Bounding an observable with 2-RDM conditions: 6 electrons in 5 orbitals of serine with its C5–O7 bond stretched to 2.05 Å

Serine (C₃H₇NO₃, SMILES OCC(N)C(=O)O, with its heavy atoms numbered from the left), with its C5–O7 bond stretched from 1.33 to 2.05 Å. Bond lengths in Å: C5–O6 1.20. We keep 6 electrons in 5 localized RHF/6-31G orbitals, and freeze the other 50. Filled in the mean field: 1 = π(C5–O6), 2 = σ(C5–O7), 3 = p(O7). Empty: 4 = π*(C5–O6), 5 = σ*(O6–C5–O7).

H = Σ h_pq E_pq + ½ Σ (pq|rs)(E_pq E_rs − δ_qr E_ps), where E_pq = a_p†a_q + b_p†b_q, and a and b annihilate up and down electrons. Our bounds are for this finite model, defined by these rounded integrals, with h_pq = h_qp, (pq|rs) = (qp|rs) = (rs|pq) and all others zero. Repulsion integrals under 2 were replaced by their mean field. All energies are in millihartree.
h11 = −2124, h22 = −2741, h33 = −2687, h44 = −1834, h55 = −2210, h12 = −2, h13 = −10, h14 = −60, h15 = −6, h25 = 257, h34 = 61, h45 = −3
(11|11) = 597, (11|22) = 271, (11|33) = 198, (11|44) = 522, (11|55) = 394, (22|22) = 589, (22|33) = 555, (22|44) = 330, (22|55) = 486, (33|33) = 753, (33|44) = 233, (33|55) = 408, (44|44) = 563, (44|55) = 457, (55|55) = 534
(12|12) = 4, (14|14) = 158, (15|15) = 10, (23|23) = 33, (24|24) = 11, (25|25) = 156, (34|34) = 7, (35|35) = 14, (45|45) = 23
(11|13) = −7, (11|14) = −105, (11|15) = −3, (11|25) = 87, (11|34) = 23, (11|45) = 2, (22|13) = 3, (22|14) = 55, (22|15) = 2, (22|25) = −89, (22|34) = −21, (33|13) = −3, (33|14) = 30, (33|15) = 2, (33|25) = −178, (33|34) = −51, (44|14) = 17, (44|25) = 111, (44|34) = 23, (55|13) = 3, (55|14) = 51, (55|15) = 2, (55|25) = 35
(12|15) = 5, (12|23) = 3, (12|24) = 6, (12|45) = 8, (13|14) = 11, (13|25) = 4, (14|15) = 4, (14|25) = 25, (15|23) = 3, (15|24) = 7, (15|45) = 9, (23|24) = 2, (23|35) = −19, (23|45) = 6, (24|35) = 3, (24|45) = 14, (25|34) = 27

We want two-sided bounds on A = E43², twice the amplitude for moving a pair from p(O7) to π*(C5–O6), in the lowest singlet. Which conditions matter for it? The variational 2-RDM (two-electron reduced density matrix) lower bound, or bootstrap, is a semidefinite program. Its unknowns are the one- and two-body moments (expectation values), and it minimizes ⟨H⟩ under conditions that the true state meets. The moments that it finds, the minimizer, need not be those of any state. They can be taken real, and averaged over spin rotations. We start with the sum rules ⟨N⟩ = 6, ⟨E_pq N⟩ = 6⟨E_pq⟩ and ⟨S²⟩ = 0, and with ⟨O†O⟩ ≥ 0 for every O that removes two electrons (the P condition), adds two (Q) or moves one (G). To bound A, we minimize ⟨A⟩ or ⟨−A⟩ instead, with the ceiling ⟨H⟩ ≤ −9201.79, which is just above the energy of the trial state. At each step we try further conditions, going on to larger ones, up to a limit, if none gains much. We shortlist them by their results, and from that list keep the cheapest that narrows the range at least three quarters as much as the best. Tables also give the gain in the energy bound.

For orbital 1, say, α1 = a1†a1, β1 = b1†b1, α1′ = 1 − α1, n1 = E11, m1 = 2 − n1, and z1 and d1 project on zero and double occupation. A configuration lists the number of electrons in each orbital. We compare with a trial state, here the lowest singlet eigenvector, at −9201.797. Its main configurations, with their weights rounded down, are 22200 93.3%, 02220 3.0%, 20202 2.6%, 12210 0.26%, 21111 0.22%, 21201 0.19%. Numbers are computed in floating point unless they are called proved. Proved bounds are rounded outwards. Unproved energies and gains can be off by 1 in their last digit, as we round them so that they add up. Working uses the printed numbers, an expectation value given without working uses the unrounded moments, and a 0 may be a small number rounded.

The trial state has ⟨A⟩ = −0.0096. Adding λA to H, made Hermitian, would change its energy by λ⟨A⟩ − ½χλ² to second order, with χ = 1.26 per hartree. So actual states with a small extra energy g can shift ⟨A⟩ by about √(2χg). P, Q and G bound the energy by −9203.065, which is g = 1.275 below the ceiling, and that suggests a range of ±0.0567. Diagonalizing H + λA for all λ shows that actual singlet states within that g shift it by −0.0566 and +0.0566 at most.

Step 1. The range is −0.0827 to 0.0641, a width of 0.1468. We always look at the end that is further from the trial state's value. Here that is the upper end, the minimizer of ⟨−A⟩. We show a few of the moments, rounded, in units of 10⁻⁴. We mostly pick ones that differ a lot from the trial state's, or that A or a test below depends on.
moment | meaning | trial state | minimizer
m1m2 | holes in π(C5–O6) times holes in σ(C5–O7) | 51 | 186
m1n5 | holes in π(C5–O6) times electrons in σ*(O6–C5–O7) | 54 | 202
m2n4 | holes in σ(C5–O7) times electrons in π*(C5–O6) | 81 | 205
n4n5 | electrons in π*(C5–O6) times electrons in σ*(O6–C5–O7) | 81 | 236
E43² | a pair from p(O7) to π*(C5–O6) | −96 | 641
E12E54 | electrons from σ(C5–O7) to π(C5–O6) and from π*(C5–O6) to σ*(O6–C5–O7) | −270 | −453
E51E42 | electrons from π(C5–O6) to σ*(O6–C5–O7) and from σ(C5–O7) to π*(C5–O6) | −273 | −643
Against the trial state, the minimizer changes the terms of H that move no electrons by +3.74. Among the others, it saves most on moving two electrons from π(C5–O6) and σ(C5–O7) to π*(C5–O6) and σ*(O6–C5–O7) (−1.32), then a pair from σ(C5–O7) to σ*(O6–C5–O7) (−0.83), then a pair from π(C5–O6) to π*(C5–O6) (−0.56).
With K = n4 + n5 electrons excited, ⟨K(K − 1)⟩/⟨K⟩ would be 1 for double excitations alone. It is 1.02 in the trial state and 1.26 in the minimizer, whose excitations come in larger bunches.

To find the numbered tests, we scan thousands of simple inequalities at the minimizer, and pick a few that it breaks, favouring short ones with a large estimated gain.

Erdahl's T2 condition is ⟨O†O + OO†⟩ ≥ 0 for any sum O of products of a creator followed by two annihilators. The three-body terms cancel.
(1) This tests the amplitude for moving two electrons from σ(C5–O7) and π*(C5–O6) to π(C5–O6) and σ*(O6–C5–O7) with the T2 operators u = b1†a1a4, v = b1†a2a5 and w = b2†a1a5, writing (u,v) for ⟨u†v + vu†⟩.
(u,u) = ⟨α1β1′α4 + α1′β1α4′⟩ = ⟨α1′ − α1′β1′ − α1′α4 + β1′α4⟩ = 341 − 318 − 340 + 325 = 8
(v,v) = ⟨β1′α2α5 + β1α2′α5′⟩ = ⟨α2′ − β1′α2′ + β1′α5 − α2′α5⟩ = 317 − 50 + 49 − 317 = −1, which is already impossible
(w,w) = ⟨α1β2′α5 + α1′β2α5′⟩ = ⟨α1′ − α1′β2′ − α1′α5 + β2′α5⟩ = 341 − 50 − 52 + 295 = 534
(u,v) = ⟨a2†a5†a4a1⟩ = 0
(u,w) = ⟨−a5†b1†b2a4⟩ = 108
(v,w) = ⟨−a2†b2†b1a1⟩ = −51
For O = 5u − 3v − w, (O,O) = 25(8) + 9(−1) + 534 − 30(0) − 10(108) + 6(−51) = −661, which is impossible. The trial state gives 126.

T1 is like T2, but for products of three annihilators.
(2) This tests the amplitude for moving two electrons from σ(C5–O7) and π*(C5–O6) to π(C5–O6) and σ*(O6–C5–O7) with the T1 operators u = a2b4a5, v = a1a4b4 and w = a1a5b5.
(u,u) = ⟨α2β4α5 + α2′β4′α5′⟩ = ⟨α2′ − α2′β4 − α2′α5 + β4α5⟩ = 317 − 51 − 317 + 59 = 8
(v,v) = ⟨α1α4β4 + α1′α4′β4′⟩ = ⟨α1′ − α1′α4 − α1′β4 + α4β4⟩ = 341 − 340 − 325 + 329 = 5
(w,w) = ⟨α1α5β5 + α1′α5′β5′⟩ = ⟨α1′ − α1′α5 − α1′β5 + α5β5⟩ = 341 − 52 − 49 + 303 = 543
(u,v) = ⟨−a2†a5†a4a1⟩ = 0
(u,w) = ⟨−a1†b5†b4a2⟩ = 108
(v,w) = ⟨a5†b5†b4a4⟩ = 43
For O = 5u + 2v − w, (O,O) = 25(8) + 4(5) + 543 + 20(0) − 10(108) − 4(43) = −489, which is impossible. The trial state gives 134.

T2′ extends T2 by letting each of its two squares add its own single annihilators, on any of the same orbitals, to O. Braces limit O to some orbitals. Three sets in braces give the orbitals for each of O's three factors. Doublet or quartet limits O to that spin. A triangle inequality says that the probabilities of an occupation pattern on three spin orbitals and of its opposite have a nonnegative sum. The Brillouin conditions are ⟨[H, E_pq]⟩ = 0, which holds in any eigenstate.
A condition's cost is its number of Lagrange multipliers: one for an equation or inequality, and r(r + 1)/2 for each spin block with r rows, which makes 1000 for P, Q and G.
To search for good orbitals for a type of condition, we estimate the gains of many choices for the end that we look at, solve with up to three of the most promising, and list the best for that end. Other candidates may just take the orbitals of a numbered test. In all we solve with 13 conditions, and list 9.
condition | cost | energy gain | least ⟨A⟩ | greatest ⟨A⟩ | width
quartet T2 on {1,2} | 3 | 0.000 | −0.0827 | 0.0641 | 0.1468
(1) with any coefficients | 6 | 0.492 | −0.0713 | 0.0485 | 0.1198
Brillouin conditions | 10 | 0.000 | −0.0826 | 0.0640 | 0.1466
T1 on {1,3,4} | 37 | 0.023 | −0.0775 | 0.0607 | 0.1382
T2′ on {1}†{2}{5} | 37 | 0.010 | −0.0827 | 0.0640 | 0.1467
(1) for every choice of orbitals | 120 | 0.488 | −0.0717 | 0.0489 | 0.1206
(2) for every choice of orbitals | 120 | 0.404 | −0.0769 | 0.0538 | 0.1307
T1 on {1,2}{1,4,5}{1,4,5} | 130 | 0.581 | −0.0697 | 0.0464 | 0.1161
all triangle inequalities | 240 | 0.013 | −0.0826 | 0.0640 | 0.1466
The Brillouin conditions close 0% of the energy gap, and under 1% of the range. We keep (1) with any coefficients.

Step 2. We look at the lower end, the minimizer of ⟨A⟩.
moment | meaning | trial state | minimizer
m1n5 | holes in π(C5–O6) times electrons in σ*(O6–C5–O7) | 54 | 133
m2n5 | holes in σ(C5–O7) times electrons in σ*(O6–C5–O7) | 1152 | 1195
n4n5 | electrons in π*(C5–O6) times electrons in σ*(O6–C5–O7) | 81 | 161
E43² | a pair from p(O7) to π*(C5–O6) | −96 | −713
E51E42 | electrons from π(C5–O6) to σ*(O6–C5–O7) and from σ(C5–O7) to π*(C5–O6) | −273 | −556

(3) This tests the amplitude for moving two electrons from σ(C5–O7) and π*(C5–O6) to π(C5–O6) and σ*(O6–C5–O7) with the T2 operators u = a4†a2a5, v = b5†b3a5 and w = b1†a2b2.
(u,u) = ⟨α2α4′α5 + α2′α4α5′⟩ = ⟨α5 + α2′α4 − α2′α5 − α4α5⟩ = 322 + 30 − 309 − 37 = 6
(v,v) = ⟨β3α5β5′ + β3′α5′β5⟩ = ⟨α5 − β3′α5 + β3′β5 − α5β5⟩ = 322 − 19 + 16 − 296 = 23
(w,w) = ⟨β1′α2β2 + β1α2′β2′⟩ = ⟨β1′ − β1′α2′ − β1′β2′ + α2′β2′⟩ = 341 − 32 − 21 + 276 = 564
(u,v) = ⟨a2†b5†b3a4⟩ = −12
(u,w) = ⟨a5†b1†b2a4⟩ = −92
(v,w) = 0
For O = 7u + 2v + w, (O,O) = 49(6) + 4(23) + 564 + 28(−12) + 14(−92) + 4(0) = −674, which is impossible. The trial state gives 182.

(4) X = n5 − m2, the electrons in σ(C5–O7) and σ*(O6–C5–O7) less 2, takes integer values, so X² ≥ X.
⟨X⟩ = ⟨n5 − m2⟩ = 645 − 620 = 25
⟨X²⟩ = ⟨m2 + n5 + 2 z2 + 2 d5 − 2 m2n5⟩ = 620 + 645 + 2(276) + 2(296) − 2(1195) = 19
⟨½X(X − 1)⟩ = ½(19) − ½(25) = −3, which is impossible. The trial state gives 2.2.

We can ask that a few orbitals have a positive reduced density matrix, with only the electron numbers and spins that the other orbitals can complete. Its higher moments are new unknowns, shared with any other condition on those orbitals.
We solve with 26 conditions, and list 10. From a long list like this one we also drop some at random, but never the best of all for that end.
condition | cost | energy gain | least ⟨A⟩ | greatest ⟨A⟩ | width
(3) alone | 1 | 0.089 | −0.0669 | 0.0451 | 0.1120
(3) with any coefficients | 6 | 0.114 | −0.0642 | 0.0429 | 0.1071
(4) for every choice of orbitals | 10 | 0.018 | −0.0709 | 0.0482 | 0.1191
Brillouin conditions | 10 | 0.009 | −0.0708 | 0.0481 | 0.1189
density matrix of {2,5} | 15 | 0.018 | −0.0709 | 0.0482 | 0.1191
T2 on {3,4} | 39 | 0.000 | −0.0713 | 0.0485 | 0.1198
T1 on {1,2,4,5} | 220 | 0.278 | −0.0628 | 0.0412 | 0.1040
T2 on {2,4,5}†{1,3}{1,3,4} | 345 | 0.266 | −0.0582 | 0.0371 | 0.0953
density matrix of {1,2,4,5} | 475 | 0.670 | −0.0316 | 0.0099 | 0.0415
T1 on {2,5}{1,4,5}{1,2,3,4} | 480 | 0.459 | −0.0507 | 0.0275 | 0.0782
We keep the density matrix of {1,2,4,5}.

For comparison, we add whole conditions to P, Q and G in place of ours.
condition | cost | energy gap | width | width with the Brillouin conditions too
all of T1 | 875 | 0.229 | 0.0597 | 0.0596
all of T2′ | 10455 | 0.011 | 0.0143 | 0.0143

For the conditions that we kept, the Lagrange multipliers write A and −A as constants plus terms with nonnegative expectation values (sum-of-squares certificates, too long to print). Rounding them and the trial state, checking in exact arithmetic and rounding the result outwards proves −0.0317 ≤ ⟨A⟩ ≤ 0.0100.